The ³O terms of i²² with Coulomb repulsion in a trap: a test of Hund's first rule by pair counting

22 electrons occupy the 26 states of one l = 6 shell, without spin–orbit coupling. With n_λ the number of pairs of orbital angular momentum λ,
H = 100 n₀ + 52 n₁ + 40 n₂ + 17 n₃ + 11 n₄ − 4 n₅ − 6 n₆ − 16 n₇ − 14 n₈ − 20 n₉ − 11 n₁₀ − 12 n₁₁ + 32 n₁₂,
scaled and rounded from Coulomb repulsion between nodeless oscillator orbitals, less its monopole part. Bound E, the lowest of the twelve ³O terms, and compare it with the term that Hund's rules pick.

Bounds are rounded outwards (lower ones down, upper ones up), the certificate's collected terms down, and the distance to Hund's term up. Gaps and percentages come from the printed numbers.

Hund's term ⁵X occurs once and contains the determinant with m = 6, …, −6 up and m = 6, 5, 4, 3, 2, 1, 0, −1, −2 down. That has n₀ = 9/13, n₁ = 81/13, n₂ = 45/13, n₃ = 189/13, n₄ = 81/13, n₅ = 297/13, n₆ = 9, n₇ ≈ 31.71, n₈ = 153/13, n₉ ≈ 41.17, n₁₀ = 189/13, n₁₁ ≈ 51.51 and n₁₂ = 225/13, so, from the unrounded numbers, E(⁵X) ≈ −1017.65.

Minimizing ⟨H⟩ over mean n_λ ≥ 0, under conditions that every state obeys, bounds E from below. Of the 231 pairs, spin 1 makes Y = n₁ + n₃ + n₅ + n₇ + n₉ + n₁₁ = S(S + 1)/2 + 3·22·20/8 = 166 triplets. L = 11 fixes X = 2 n₁ + 6 n₂ + 12 n₃ + 20 n₄ + 30 n₅ + 42 n₆ + 56 n₇ + 72 n₈ + 90 n₉ + 110 n₁₀ + 132 n₁₁ + 156 n₁₂ at 132 + 22·20·42 = 18612. So E ≥ −4111.5, at n₇ = 504/17, n₈ = 65 and n₉ ≈ 136.35. The squares of the charge and spin multipoles of rank k ≤ 12 can't be negative: G_k = 22 + 2 Σ R_k n_λ ≥ 0 and G′_k = 66 + 2 (Σ_(λ odd) − 3 Σ_(λ even)) R_k n_λ ≥ 0, with the 6j symbol R_k = 13(−1)^λ{6 6 λ; 6 6 k}. The four holes form pairs too. In a channel of w = 2λ + 1 (singlet) or 3(2λ + 1) (triplet) states, reordering the operators counts h_λ = n_λ + w(1 − 2·22/26) ≥ 0 of them, so n₀ ≥ 9/13, n₁ ≥ 81/13, n₂ ≥ 45/13, n₃ ≥ 189/13, n₄ ≥ 81/13, n₅ ≥ 297/13, n₆ ≥ 9, n₇ ≥ 405/13, n₈ ≥ 153/13, n₉ ≥ 513/13, n₁₀ ≥ 189/13, n₁₁ ≥ 621/13 and n₁₂ ≥ 225/13. With v particles unpaired (the seniority), the quasi-spin Casimir gives n₀ = (22 − v)(6 − v)/52. The levels divide into 1 with v = 2 and 11 with v = 4, so n₀ ≤ 20/13.

Each step imposes the violated condition that raises the bound most. Only the closest runners-up are named, and bounds come from the unrounded minima.
1. G₂ = 22 + (770 n₀ + 715 n₁ + 609 n₂ + 460 n₃ + 280 n₄ + 85 n₅ − 105 n₆ − 266 n₇ − 370 n₈ − 385 n₉ − 275 n₁₀ + 484 n₁₂)/385 is −197 there. Imposing G₂ ≥ 0 gives E ≥ −2110.8, at n₅ ≈ 44.03, n₆ = 65, n₇ ≈ 20.25 and n₁₁ ≈ 101.72. In its place, n₁₂ ≥ 225/13 would give −3144.3, n₁₁ ≥ 621/13 would give −3493.3 and G′₉ (which was −114) would give −3638.6.
2. G₄ = 22 + (47124 n₀ + 35904 n₁ + 17136 n₂ − 2907 n₃ − 17297 n₄ − 20880 n₅ − 12600 n₆ + 3066 n₇ + 16542 n₈ + 16632 n₉ − 1584 n₁₀ − 22869 n₁₁ + 9801 n₁₂)/23562 is −148 there. Imposing G₄ ≥ 0 gives E ≥ −1476.1, at n₃ ≈ 56.51, n₅ ≈ 0.562, n₈ = 65, n₉ ≈ 27.18 and n₁₁ ≈ 81.75. In its place, n₁₂ ≥ 225/13 would give −1656.5, G′₁₁ (which was −50) would give −1831.1 and n₁ ≥ 81/13 would give −1889.9.
3. G₆ = 22 + (14212 n₀ + 7106 n₁ − 1938 n₂ − 6460 n₃ − 3800 n₄ + 2451 n₅ + 5253 n₆ + 1086 n₇ − 4710 n₈ − 2365 n₉ + 5797 n₁₀ − 2904 n₁₁ + 484 n₁₂)/7106 is −115 there. Imposing G₆ ≥ 0 gives E ≥ −1164.7, at n₁ ≈ 4.59, n₃ ≈ 53.71, n₅ ≈ 12.42, n₉ ≈ 51.00, n₁₀ = 65 and n₁₁ ≈ 44.29. In its place, n₁₂ ≥ 225/13 would give −1266.2.
4. G′₆ = 66 − (42636 n₀ − 7106 n₁ − 5814 n₂ + 6460 n₃ − 11400 n₄ − 2451 n₅ + 15759 n₆ − 1086 n₇ − 14130 n₈ + 2365 n₉ + 17391 n₁₀ + 2904 n₁₁ + 1452 n₁₂)/7106 is −168 there. Imposing G′₆ ≥ 0 gives E ≥ −1112.5, at n₃ ≈ 14.92, n₅ ≈ 49.29, n₆ ≈ 23.64, n₈ ≈ 12.71, n₉ ≈ 68.07, n₁₁ ≈ 33.72 and n₁₂ ≈ 28.65. In its place, n₈ ≥ 153/13 would give −1131.4.
5. Imposing n₀ ≥ 9/13 gives E ≥ −1087.1, at n₀ = 9/13, n₃ ≈ 14.55, n₅ ≈ 49.15, n₆ ≈ 22.82, n₈ ≈ 13.79, n₉ ≈ 66.96, n₁₁ ≈ 35.34 and n₁₂ ≈ 27.70. In its place, n₁ ≥ 81/13 would give −1106.2.
6. Imposing n₁ ≥ 81/13 gives E ≥ −1080.8, at n₀ = 9/13, n₁ = 81/13, n₃ ≈ 13.57, n₅ ≈ 37.51, n₆ ≈ 26.85, n₈ ≈ 17.49, n₉ ≈ 60.43, n₁₁ ≈ 48.26 and n₁₂ ≈ 19.97. In its place, n₁₀ ≥ 189/13 would give −1082.5.
7. Imposing n₁₀ ≥ 189/13 gives E ≥ −1076.2, at n₀ = 9/13, n₁ = 81/13, n₃ ≈ 18.33, n₅ ≈ 41.33, n₆ ≈ 13.23, n₈ ≈ 19.85, n₉ ≈ 53.89, n₁₀ = 189/13, n₁₁ ≈ 46.22 and n₁₂ ≈ 16.69. In its place, n₄ ≥ 81/13 would give −1077.7.
8. Imposing n₁₂ ≥ 225/13 gives E ≥ −1070.4, at n₀ = 9/13, n₁ = 81/13, n₃ ≈ 16.97, n₅ ≈ 44.69, n₆ ≈ 10.68, n₈ ≈ 21.78, n₉ ≈ 52.63, n₁₀ = 189/13, n₁₁ ≈ 45.47 and n₁₂ = 225/13. In its place, n₄ ≥ 81/13 would give −1073.1.
9. Imposing n₂ ≥ 45/13 gives E ≥ −1050.3, at n₀ = 9/13, n₁ = 81/13, n₂ = 45/13, n₃ ≈ 9.92, n₅ ≈ 54.70, n₆ ≈ 2.00, n₈ ≈ 27.00, n₉ ≈ 49.24, n₁₀ = 189/13, n₁₁ ≈ 45.91 and n₁₂ = 225/13. In its place, G₁₂ (which was −8.1) would give −1065.9.
10. G′₄ = 66 − (47124 n₀ − 11968 n₁ + 17136 n₂ + 969 n₃ − 17297 n₄ + 6960 n₅ − 12600 n₆ − 1022 n₇ + 16542 n₈ − 5544 n₉ − 1584 n₁₀ + 7623 n₁₁ + 9801 n₁₂)/7854 is −68.0 there. Imposing G′₄ ≥ 0 gives E ≥ −1044.6, at n₀ = 9/13, n₁ = 81/13, n₂ = 45/13, n₃ ≈ 4.52, n₄ ≈ 12.69, n₅ ≈ 49.47, n₆ ≈ 1.02, n₈ ≈ 15.29, n₉ ≈ 62.38, n₁₀ = 189/13, n₁₁ ≈ 43.41 and n₁₂ = 225/13. In its place, n₆ ≥ 9 would give −1045.6.
11. Imposing n₃ ≥ 189/13 gives E ≥ −1040.9, at n₀ = 9/13, n₁ = 81/13, n₂ = 45/13, n₃ = 189/13, n₄ ≈ 11.77, n₆ ≈ 2.08, n₇ ≈ 81.92, n₈ ≈ 15.14, n₉ ≈ 6.02, n₁₀ = 189/13, n₁₁ ≈ 57.29 and n₁₂ = 225/13. In its place, G₁₀ (which was −13) would give −1042.5.
12. G′₉ = 66 + (27132 n₀ + 646 n₁ − 13566 n₂ − 1292 n₃ + 9576 n₄ + 2375 n₅ − 4515 n₆ − 3514 n₇ − 8286 n₈ − 1253 n₉ − 1047 n₁₀ − 56 n₁₁ − 12 n₁₂)/4522 is −17.8 there. Imposing G′₉ ≥ 0 gives E ≥ −1035.1, at n₀ = 9/13, n₁ = 81/13, n₂ = 45/13, n₃ = 189/13, n₄ ≈ 1.95, n₅ ≈ 27.88, n₆ ≈ 13.25, n₇ ≈ 27.58, n₈ ≈ 13.80, n₉ ≈ 40.82, n₁₀ = 189/13, n₁₁ ≈ 48.95 and n₁₂ = 225/13. In its place, n₉ ≥ 513/13 would give −1037.1.
13. Imposing n₄ ≥ 81/13 gives E ≥ −1032.8, at n₀ = 9/13, n₁ = 81/13, n₂ = 45/13, n₃ = 189/13, n₄ = 81/13, n₅ ≈ 16.59, n₆ ≈ 12.86, n₇ ≈ 43.62, n₈ ≈ 9.91, n₉ ≈ 34.20, n₁₀ = 189/13, n₁₁ ≈ 50.82 and n₁₂ = 225/13. In its place, G′₁₀ (which was −2.3) would give −1033.8.
14. Imposing n₅ ≥ 297/13 gives E ≥ −1019.5, at n₀ = 9/13, n₁ = 81/13, n₂ = 45/13, n₃ = 189/13, n₄ = 81/13, n₅ = 297/13, n₆ ≈ 7.53, n₇ ≈ 35.48, n₈ ≈ 15.24, n₉ ≈ 37.54, n₁₀ = 189/13, n₁₁ ≈ 49.36 and n₁₂ = 225/13. In its place, G₅ (which was −14) would give −1022.3.
15. Imposing n₆ ≥ 9 gives E ≥ −1018.6, at n₀ = 9/13, n₁ = 81/13, n₂ = 45/13, n₃ = 189/13, n₄ = 81/13, n₅ = 297/13, n₆ = 9, n₇ ≈ 33.64, n₈ = 179/13, n₉ ≈ 39.82, n₁₀ = 189/13, n₁₁ ≈ 48.92 and n₁₂ = 225/13. In its place, n₉ ≥ 513/13 would give −1018.8.
Now all 37 hold. For a certificate, subtract the conditions with rounded multipliers, collect terms, and give all 231 pairs the lowest coefficient:
H ≥ H − 9.3653 G₂ − 83.928 h₀ − 42.381 h₁ − 1.9244 h₁₀ − 27.957 h₁₂ − 28.04 h₂ − 13.909 h₃ − 7.498 h₄ − 2.6165 h₅ − 0.57851 h₆ + 5.05 (Y − 166) + 0.032508 (X − 18612)
≥ −404.3775 − 2.6586 n₀ − 2.6587 n₁ − 2.6592 n₂ − 2.6587 n₃ − 2.6590 n₄ − 2.6590 n₅ − 2.6591 n₆ − 2.6590 n₇ − 2.6591 n₈ − 2.6590 n₉ − 2.6591 n₁₀ − 2.6590 n₁₁ − 2.6593 n₁₂
≥ −404.3775 − 231·2.6593 ≥ −1018.7. The unrounded certificate, which isn't printed, proves the stronger −1018.6.

The best ³O vector in 67 determinants, with n_λ ≈ 0.69, 6.23, 3.48, 14.60, 6.47, 23.30, 9.68, 32.01, 12.52, 40.96, 14.85, 48.90, 17.31, gives E ≤ −1001.8. Its excess of 16.9 over −1018.7 comes from the certificate's terms (multiplier times value in the unrounded state), led by 9.3653·1.18 for G₂ (65%), 7.498·0.237 for h₄ (11%), 2.6165·0.458 for h₅ (7%), 13.909·0.0623 for h₃ (5%) and 28.04·0.0219 for h₂ (4%). The linear program (10 ms) leaves a gap of 106% of 15.9, that vector's distance to ⁵X. For O cubic in the fermion operators, O†O + OO† ≥ 0 has no three-body part. These T1 and T2 conditions (0.2 s) raise the bound to −1013.3 (gap 72%).
So 4.3 ≤ E − E(⁵X) ≤ 15.9, with the lower bound from the run with T1 and T2, whose own certificate isn't printed. The ³O terms obey Hund's first rule, though the linear program alone can't show it.

Lower and upper bounds on the lowest term of each of these types, measured from ⁵X:
term | how many | linear program | + T1, T2 | at most
³K | 14 | 1.7 | 8.4 | 22.6
³L | 12 | 1.1 | 7.5 | 21.8
³M | 14 | 0.4 | 6.5 | 22.6
³N | 11 | −0.3 | 5.4 | 18.5
³O | 12 | −1.0 | 4.3 | 15.9
³Q | 9 | −1.8 | 3.0 | 15.5
³R | 9 | −2.7 | 1.6 | 11.1
³T | 6 | −3.6 | 0.3 | 9.4
³U | 6 | −4.6 | −0.7 | 7.6